A sum of squares for a Heisenberg magnet on a graph of five sites and six bonds

Site i has spin sᵢ and spin vector Sᵢ (ħ = 1). Enclose the lowest eigenvalue E₀ of
  (a) H = −S₁·S₂ − S₁·S₃ − S₂·S₃ − S₂·S₄ − S₃·S₄ + 2S₃·S₅, with all spins 1/2
  (b) H = S₁·S₂ + S₁·S₃ + S₂·S₃ + S₂·S₄ + S₃·S₄ + S₃·S₅, with all spins 1/2
  (c) H = 3S₁·S₂ + S₁·S₃ + 3S₂·S₃ + 3S₂·S₄ + S₃·S₄ + 2S₃·S₅, with all spins 1/2

Bounds are rounded outwards (lower ones down, upper ones up). Percentages come from the rounded numbers as printed.

(a) The aim is to write the energy as a constant plus squares A†A, whose means cannot be negative. Write [i j] for 4Sᵢ·Sⱼ. For spins ½, [i j]² = 3 − 2[i j] and [i j][j k] + [j k][i j] = 2[i k]. H is unchanged by the site permutation (1 4). Average the ground state over the group that this generates, and write ≃ between operators that then have equal means. Let K = 4H ≃ −2[1 2] − 2[1 3] − [2 3] + 2[3 5], and take
  A₁ = 13 + [1 5] + [2 5] + 3[3 5] + [4 5]
    A₁² = 205 + 24[1 5] + 24[2 5] + 60[3 5] + 24[4 5] + 2[1 2] + 6[1 3] + 2[1 4] + 6[2 3] + 2[2 4] + 6[3 4] ≃ 205 + 48[1 5] + 24[2 5] + 60[3 5] + 4[1 2] + 12[1 3] + 2[1 4] + 6[2 3]
  A₂ = 7 − [1 3] − [2 3] − [3 4] + 2[3 5]
    A₂² = 70 − 16[1 3] − 16[2 3] − 16[3 4] + 20[3 5] + 2[1 2] + 2[1 4] − 4[1 5] + 2[2 4] − 4[2 5] − 4[4 5] ≃ 70 − 32[1 3] − 16[2 3] + 20[3 5] + 4[1 2] + 2[1 4] − 8[1 5] − 4[2 5]
Let W = A₁² + 6A₂², and compare it with the energy term by term:
operator | coefficient in W | in 90K
[1 2] | 4 + 6·4 = 28 | −180
[1 3] | 12 + 6·(−32) = −180 | −180
[2 3] | 6 + 6·(−16) = −90 | −90
[3 5] | 60 + 6·20 = 180 | 180
[1 5] | 48 + 6·(−8) = 0 | 0
[2 5] | 24 + 6·(−4) = 0 | 0
[1 4] | 2 + 6·2 = 14 | 0
1 | 205 + 6·70 = 625 | 0
So 90K ≃ W − 625 − 208[1 2] − 14[1 4]. As ⟨W⟩ ≥ 0 and each bracket is −3 or 1, 4E₀ ≥ (−625 − 208 − 14)/90 = −847/90 ≥ −9.4112.

For an upper bound, take the state with
  the singlet S₃·S₅ = −3/4
  S₁ᶻ = S₂ᶻ = S₄ᶻ = 1/2
A bond between separate factors of the state gives ⟨Sᵢᶻ⟩⟨Sⱼᶻ⟩. This gives ⟨H⟩ = −(1/2)·(1/2) − (1/2)·(1/2) + 2·(−3/4) = −2.

Hence −2.3528 ≤ E₀ ≤ −2, a gap of 18% of the trial energy's depth below the spectrum's mean (at 0). Numerically (uncertified) E₀ ≈ −2.3311, so the upper bound has 94% of the slack.

(b) Average as before. Let K = 4H ≃ 2[1 2] + 2[1 3] + [2 3] + [3 5], and take
  A₁ = 4 + [1 3] + [2 3] + [3 4] + [3 5]
    A₁² = 28 + 6[1 3] + 6[2 3] + 6[3 4] + 6[3 5] + 2[1 2] + 2[1 4] + 2[1 5] + 2[2 4] + 2[2 5] + 2[4 5] ≃ 28 + 12[1 3] + 6[2 3] + 6[3 5] + 4[1 2] + 2[1 4] + 4[1 5] + 2[2 5]
  A₂ = 1 − [1 5] − [2 5] − [4 5]
    A₂² = 10 − 4[1 5] − 4[2 5] − 4[4 5] + 2[1 2] + 2[1 4] + 2[2 4] ≃ 10 − 8[1 5] − 4[2 5] + 4[1 2] + 2[1 4]
  A₃ = 4 + [1 2] + [2 4]
    A₃² = 22 + 6[1 2] + 6[2 4] + 2[1 4] ≃ 22 + 12[1 2] + 2[1 4]
Let W = 2A₁² + A₂² + A₃²:
operator | in W | in 12K
[1 2] | 2·4 + 4 + 12 = 24 | 24
[1 3] | 2·12 = 24 | 24
[2 3] | 2·6 = 12 | 12
[3 5] | 2·6 = 12 | 12
[1 4] | 2·2 + 2 + 2 = 8 | 0
[1 5] | 2·4 − 8 = 0 | 0
[2 5] | 2·2 − 4 = 0 | 0
1 | 2·28 + 10 + 22 = 88 | 0
So 12K ≃ W − 88 − 8[1 4]. Thus 4E₀ ≥ (−88 − 8)/12 = −8.

For an upper bound, take 2a − 2b + c, where a = (1,2)(3,4), b = (2,4)(3,5), c = (1,4)(2,5) are products of singlets (↑↓ − ↓↑)/√2, with the free spin up. Between two of them, Sᵢ·Sⱼ is −3/4 or 3/4 times the overlap if their bonds link i to j in an odd or even number of steps, and otherwise 0. So
  ⟨a|H|a⟩ = (3/4)(−1 − 1) = −3/2
  ⟨a|b⟩ = −1/4, ⟨a|H|b⟩ = (−3/16)(−1 − 1 + 1 − 1 − 1 − 1) = 3/4
  ⟨a|c⟩ = −1/4, ⟨a|H|c⟩ = (−3/16)(−1 + 1 − 1 + 1 − 1 + 1) = 0
  ⟨b|H|b⟩ = (3/4)(−1 − 1) = −3/2
  ⟨b|c⟩ = 1/4, ⟨b|H|c⟩ = (3/16)(1 + 1 + 1 − 1 − 1 − 1) = 0
  ⟨c|H|c⟩ = (3/4)(0) = 0
and ⟨H⟩ = [4·(−3/2) − 8·(3/4) + 4·(−3/2)]/[4 − 8·(−1/4) + 4·(−1/4) + 4 − 4·(1/4) + 1] = −2. The bounds meet, so E₀ = −2.

(c) Average as before. Let K = 4H ≃ 6[1 2] + 2[1 3] + 3[2 3] + 2[3 5], and take
  A₁ = 3 + [3 5]
    A₁² = 12 + 4[3 5]
  A₂ = 4 + [1 2] + [2 3] + [2 4]
    A₂² = 25 + 6[1 2] + 6[2 3] + 6[2 4] + 2[1 3] + 2[1 4] + 2[3 4] ≃ 25 + 12[1 2] + 6[2 3] + 4[1 3] + 2[1 4]
Let W = A₁² + A₂²:
operator | in W | in 2K
[1 2] | 12 | 12
[1 3] | 4 | 4
[2 3] | 6 | 6
[3 5] | 4 | 4
[1 4] | 2 | 0
1 | 12 + 25 = 37 | 0
So 2K ≃ W − 37 − 2[1 4]. Thus 4E₀ ≥ (−37 − 2)/2 = −39/2 = −19.5.

For an upper bound, take 3a − 2b − c, where a = (1,2)(3,5), b = (2,4)(3,5), c = (1,3)(4,5). So
  ⟨a|H|a⟩ = (3/4)(−3 − 2) = −15/4
  ⟨a|b⟩ = −1/2, ⟨a|H|b⟩ = (−3/8)(−3 − 3 − 2) = 3
  ⟨a|c⟩ = 1/4, ⟨a|H|c⟩ = (3/16)(−3 − 1 + 3 + 3 + 1 − 2) = 3/16
  ⟨b|H|b⟩ = (3/4)(−3 − 2) = −15/4
  ⟨b|c⟩ = 1/4, ⟨b|H|c⟩ = (3/16)(3 − 1 − 3 − 3 + 1 − 2) = −15/16
  ⟨c|H|c⟩ = (3/4)(−1) = −3/4
and ⟨H⟩ = [9·(−15/4) − 12·3 − 6·(3/16) + 4·(−15/4) + 4·(−15/16) − 3/4]/[9 − 12·(−1/2) − 6·(1/4) + 4 + 4·(1/4) + 1] = −241/52 ≤ −4.6346.

Hence −4.875 ≤ E₀ ≤ −4.6346, a gap of 5.2% of the trial energy's depth below the spectrum's mean (at 0). Numerically E₀ ≈ −4.6479, so the lower bound has 94% of the slack.